An exciton moving across a magnetic field

An electron and a hole with mass ratio m_h/m_e = 1 have pseudomomentum K = 0.1 across a field B = 0.2, which puts their guiding centres K/B = 0.5 apart. In units with reduced mass and Coulomb coupling 1, their relative motion has H = ½p² + 0.005(x − 0.5)² + 0.005y² − 1/r. Enclose E, the lowest level with odd parity under y → −y and even parity under z → −z, in the 3D continuum.

Bounds, including intermediate ones, are rounded outwards (lower ones down, upper ones up). Gaps and percentages come from the printed numbers.

Expanded, H = H₀ − 1/r with H₀ = ½p² + 0.005ρ² − 0.005x + 0.00125, where ρ² = x² + y². Its normal modes have Ω = 0.1 along x; Ω = 0.1 along y, with one quantum of 0.1 for the odd parity, and motion along z is free. So its spectrum in the sector starts at E₀ = 0.2.

Dropping the harmonic terms leaves the Coulomb level n = 2, so E ≥ −1/8. Giving 0.385p² to the attraction puts its level n = 2 at −0.125/0.77. Then H₀ − 0.385p² starts at 0.2·√0.23 ≥ 0.0959. Together, E ≥ −0.0665. From above, the trial function r e^(−λr) with nℓ, abs(m) = 2p, 1 has ⟨H⟩ = 0.5λ² − 0.5λ + 0.00125 + 0.03/λ², and λ = 0.69 gives E ≤ −0.0426.

To prove E ≥ ε, show that H − ε has no negative eigenvalue. For a share t of the kinetic energy, write H − ε = [t(p² + λ²)/2 − 1/r] + W. The bracket is diagonal in the Sturmians, which are Coulomb functions with the common exponent λ and ⟨1/r⟩ = 1. Its entries are tλn − 1, with n = radial nodes + ℓ + 1, so only the first few are negative. If W ≥ 0, then W ≥ WP(PWP)⁻¹PW for any projector P (Aronszajn), and with P on a few Sturmians that leaves a finite matrix. For one function φ, with w = ⟨s, Wφ⟩ on each Sturmian s, the determinant changes sign, so that one negative eigenvalue is lifted, if ⟨φ, Wφ⟩ + Σw²/(tλn − 1) < 0. Sturmians left out of a table have w = 0.

Take t = 0.677, λ = 0.7 and ε = −0.0526. Then H₀ − 0.3385p² starts at 0.2·√0.323 ≥ 0.11366. That is at least ε + tλ²/2 = 0.113265, so W ≥ 0. For the single Sturmian φ with nℓ, abs(m) = 2p, 1,
  Wφ = [0.4522/r − 0.19115 + 0.005ρ² − 0.005x]φ.
The table has each operator's element between s and φ at λ = 1. By scaling, w is their sum with the weights −0.19115/0.7 ≈ −0.27307, 0.005/0.7³ ≈ 0.014577 and −0.005/0.7² ≈ −0.010204, plus 0.4522 for s = φ.
s (nℓ, abs(m)) | overlap | ρ² | x | w | tλn − 1 | w²/(tλn − 1)
2p, 1 | 2 | 12 | 0 | 0.08098 | −0.0522 | −0.1256
3p, 1 | −1 | −18 | 0 | 0.01068 | 0.4217 | 2.7e-4
3d, 2 | 0 | 0 | −3 | 0.03061 | 0.4217 | 0.002222
4p, 1 | 0 | 18√10/5 | 0 | 0.1659 | 0.8956 | 0.03073
4d, 2 | 0 | 0 | √6/2 | −0.01250 | 0.8956 | 1.7e-4
4f, 1 | 0 | −8√15/5 | 0 | −0.09033 | 0.8956 | 0.009111
5p, 1 | 0 | −6√5/5 | 0 | −0.03911 | 1.3695 | 0.001117
5f, 1 | 0 | 2√30/5 | 0 | 0.03194 | 1.3695 | 7.4e-4
The last column and ⟨φ, Wφ⟩ = 0.08098 add up to −2.6e-4 < 0. That lifts the bracket's only negative entry, so E ≥ −0.0526.

A mixture φ = Σ c·s does better, at t = 0.79, λ = 0.6 and ε = −0.051. Then H₀ − 0.395p² starts at 0.2·√0.21 ≥ 0.091651. That covers ε + tλ²/2 = 0.0912. With ⟨X⟩ for ⟨s, Xφ⟩ at λ = 0.6,
  w = ⟨s, Wφ⟩ = 0.126·n·c − 0.12775⟨1⟩ + 0.005⟨ρ²⟩ − 0.005⟨x⟩.
s (nℓ, abs(m)) | c | ⟨1⟩ | ⟨ρ²⟩ | ⟨x⟩ | w | tλn − 1 | w²/(tλn − 1)
2p, 1 | 6 | 18.333 | 250.00 | 0 | 0.4200 | −0.052 | −3.392
3p, 1 | 1 | −5.0000 | −277.78 | 0 | −0.3722 | 0.422 | 0.3283
3d, 2 | 0 | 0 | 0 | −37.50 | 0.1875 | 0.422 | 0.08331
4p, 1 | 0 | −2.635 | 52.70 | 0 | 0.6001 | 0.896 | 0.4019
4d, 2 | 0 | 0 | 0 | 3.402 | −0.01701 | 0.896 | 3.2e-4
4f, 1 | 0 | 0 | −100.4 | 0 | −0.5020 | 0.896 | 0.2813
5p, 1 | 0 | 0 | 74.54 | 0 | 0.3727 | 1.37 | 0.1014
5d, 2 | 0 | 0 | 0 | 6.365 | −0.03183 | 1.37 | 7.4e-4
5f, 1 | 0 | 0 | −10.143 | 0 | −0.05072 | 1.37 | 0.0019
6p, 1 | 0 | 0 | −32.87 | 0 | −0.1644 | 1.844 | 0.015
6f, 1 | 0 | 0 | 21.52 | 0 | 0.1076 | 1.844 | 0.0063
Here Σ cw = 2.148 and the last column sums to −2.172. Their total is negative, so E ≥ −0.051.

Now P takes all Sturmians with n ≤ N. The upper bound is Rayleigh–Ritz's in the same shells, with its own λ, and both are checked in interval arithmetic.
N | functions | λ | t | lower | upper | gap/binding | seconds, given λ
2 | 1 | 0.75 | 0.62 | −0.0521 | −0.0425 | 0.038 | 0.02
3 | 3 | 0.95 | 0.443 | −0.0509 | −0.0470 | 0.016 | 0.02
4 | 7 | 0.8 | 0.567 | −0.05002 | −0.04906 | 0.0038 | 0.02
6 | 22 | 0.8 | 0.56 | −0.049731 | −0.049684 | 1.9e-4 | 0.02
8 | 50 | 1 | 0.4 | −0.0497092 | −0.0497036 | 2.2e-5 | 0.02
11 | 125 | 1 | 0.4 | −0.049705315 | −0.049705257 | 2.3e-7 | 0.06
The binding energy obeys 0.249705257 ≤ E₀ − E ≤ 0.249705315, and relative gaps use its lower end. The earlier lower bounds fall short of the best upper one by 30% (free atom), 6.7% (shared kinetic energy), 1.2% (one-function projection) and 0.52% (mixture).

Perturbation theory from −1/8 adds 0.12125 at first order, and −0.1690 (ℓ = 1), −0.00195 (ℓ = 2) and −0.01664 (ℓ = 3) at second order. Its total, −0.191, is below the best lower bound by 57% of the binding energy.

Keeping only the lowest angular momenta, at N = 8 and the same λ, with t searched afresh:
max ℓ | its weight in ψ at N = 11 (uncertified) | lower | upper
1 | 0.98958 | −0.05056 | −0.0475
2 | 0.00240 | −0.05025 | −0.0479
3 | 0.00781 | −0.049731 | −0.049632
4 | 4.0e-5 | −0.049725 | −0.049645
5 | 1.7e-4 | −0.0497096 | −0.0497006

The best Ritz function's moments (uncertified), with the first trial's in brackets, are ⟨1/r⟩ ≈ 0.329 (0.345), ⟨x²⟩ ≈ 2.89 (3.15), ⟨y²⟩ ≈ 8.58 (9.45), ⟨z²⟩ ≈ 3.90 (3.15) and ⟨x⟩ ≈ 0.167 (0).

Varying K/B, which leaves E₀ the same:
K/B | binding at least | at most
0.05 | 0.25052 | 0.25054
0.3 | 0.25023 | 0.25025
0.5 | 0.24970 | 0.24971
0.65 | 0.24912 | 0.24914

The sector's lowest level of H + gx is concave in g, and its slope is the mean ⟨x⟩. So the chords between lower bounds at ±g and E ≤ −0.049705257 enclose that mean.
g | lower at g | lower at −g | mean ≥ | ≤
0.002 | −0.049438810 | −0.050106094 | 0.133 | 0.201
0.0001 | −0.049688809 | −0.049722156 | 0.1644 | 0.1690
0.00002 | −0.049701987 | −0.049708656 | 0.1635 | 0.1700
The exciton's velocity is dE/dK = 0.05·(0.5 − ⟨x⟩), so 0.01655 ≤ dE/dK ≤ 0.01678, against 0.025 without the field.